Weighted clusters for the mixed-spin (1, 3/2) Heisenberg model on the two-sublattice hyperoctagon lattice

Spins 1 (A sites) and 3/2 (B sites) sit on the infinite hyperoctagon lattice (the cubic three-coordinated net (10,3)-a). Its 3D cell has eight sites (A1 to A4, B1 to B4), and B3(0,0,−1) is B3 shifted by (0,0,−1) cells. Each cell's twelve bonds are equivalent, with J = 1: A1–B1, A1–B2, A1–B3, A2–B1, A2–B3(0,0,−1), A2–B4, A3–B2(1,0,0), A3–B3, A3–B4(0,−1,1), A4–B1, A4–B2(0,1,0), A4–B4(−1,0,0).
H = Σ J Sᵢ·Sⱼ counts each bond once, with ħ = 1. Bound the ground-state energy per site, e.

Bounds are rounded outwards (lower ones down, upper ones up), and a tiny safety margin can shift even round values. Gaps and percentages come from the printed numbers.

Let c be the mean of ⟨S·S⟩ over the bonds. Then e = 1.5 c. Adding angular momenta shows 3c ≥ −11/2 on a three-arm star (A1, B1, B2, B3). Multiplying by 0.5 gives e ≥ −2.7500.

Any state bounds e from above. These repeat a unit along the given cell vectors, perhaps with commuting or disjoint gates on top, so that interval arithmetic can evaluate them on the infinite lattice.
optimized unit | repeated by | e ≤
eight unentangled spins | (1,0,0) (0,1,0) (0,0,1) | −2.25 + 10⁻⁶
eight spins with 12 commuting gates exp(−iθSᶻSᶻ), one a bond, in local axes | (1,0,0) (0,1,0) (0,0,1) | −2.5691
one 9-site and one 7-site cluster | (1,1,0) (1,0,1) (0,1,1) | −2.4587
one 8-site cluster joined by four 2-site gates | (1,0,0) (0,1,0) (0,0,1) | −2.5853

For Anderson's cluster bound, spread one cell's total coupling, 12 for c, over the matching terms in a cluster, to make an operator W. Averaged over its symmetry copies, ⟨W⟩ = 8e in the ground state, so e ≥ λ/8 for its lowest eigenvalue λ. The weights can be tuned, and other terms added with weights that cancel over equivalent places, since neither changes that average. These are six of 21 clusters tried with tuned weights, each the best trade-off of bound and simplicity in its size range, except III, picked as a weaker contrast:
I, A1 with two of its three neighbours: A1, B2, B3
II, A1 with its three neighbours: A1, B1, B2, B3
III, B1 with its three neighbours: B1, A1, A2, A4
IV, A1 with its three neighbours and two further sites: A1, B1, B2, B3, A2(0,0,1), A4(0,−1,0)
V, B1 with two of its three neighbours and four further sites: B1, A2, A4, B2(0,1,0), B3(0,0,−1), B4, B4(−1,0,0)
VI, a bond with two of its four neighbours and four further sites: A1, B1, A2, A4, B2(0,1,0), B3(0,0,−1), B4, B4(−1,0,0)

The table has certified lower bounds on e, with the number of free weights in brackets. The gap is from a row's best bound to the best trial state's energy, relative to that energy's magnitude, 2.5853.
cluster | sites | bonds | equal weights | tuned weights | added pair terms | added four-site terms | gap | seconds
I | 3 | 2 | −3.0001 | none free | none free | not run | 16% | <0.1
II | 4 | 3 | −2.7501 | none free | none free | none free | 6.4% | <0.1
III | 4 | 3 | −3.0001 | none free | none free | none free | 16% | <0.1
IV | 6 | 5 | −2.9850 | −2.7501 (2) | −2.7501 (6) | −2.7501 (7) | 6.4% | 0.3
V | 7 | 6 | −2.7299 | −2.7260 (2) | −2.7095 (8) | −2.7095 (10) | 4.8% | 1
VI | 8 | 7 | −2.7700 | −2.7200 (3) | −2.6703 (16) | not run | 3.3% | 9
On VI, tuned weights close 27% of the gap from −2.7700 and added pair terms 27%.

Number the sites of V from 1 to 7. Each row's terms share its weight evenly.
for | terms | equal weight | mean in a ground state of that W | tuned weight
c | 1–2, 1–3 | 4 | −1.746 | 4.6
c | 2–5, 3–4 | 4 | −1.857 | 3.7
c | 2–6, 3–7 | 4 | −1.857 | 3.7
Equal weights let c be −1.857 on 2–6 but −1.746 on the equivalent 1–2. Tuning gives these two terms the weights 1.9 and 2.3, and both means become −1.817 in a mixture of the tuned W's lowest states. For total Sᶻ = 7/2, 9/2, 11/2, 13/2, 15/2, W's lowest levels are −21.8075, −21.8075, −21.8075, −13.8001, −4.6869, and no other sector goes below the least of them. With these rounded weights, interval Cholesky factorization proves W ≥ −21.8076, so e ≥ −2.7260.

That optimum still tells apart operators that the lattice makes equivalent. Added terms equalize the set below, the best of up to four tried, using two of the six further free weights.
added terms | mean beforehand | weight
S·S on 1–4, 1–5 | 2.158 | −0.797
S·S on 1–6, 1–7 | 2.158 | −0.797
S·S on 4–7, 5–6 | 2.250 | 1.594
The three earlier weights are now 4.747, 3.627, 3.626. With this rounding, W ≥ −21.6770, so e ≥ −2.7097, a gain of 0.0163. The table's −2.7095 comes from a separate certificate, with all eight free weights tuned to seven decimals.

The best lower bound is the table's entry for VI with added pair terms, whose certificate isn't printed. So −2.6703 ≤ e ≤ −2.5853, which is 0.3353 to 0.4203 below the unentangled state's −2.25. Quantum Monte Carlo on 1728 sites at temperature 1/20 gives an uncertified −2.6253 ± 0.0005, 53% of the way from the lower bound to the upper.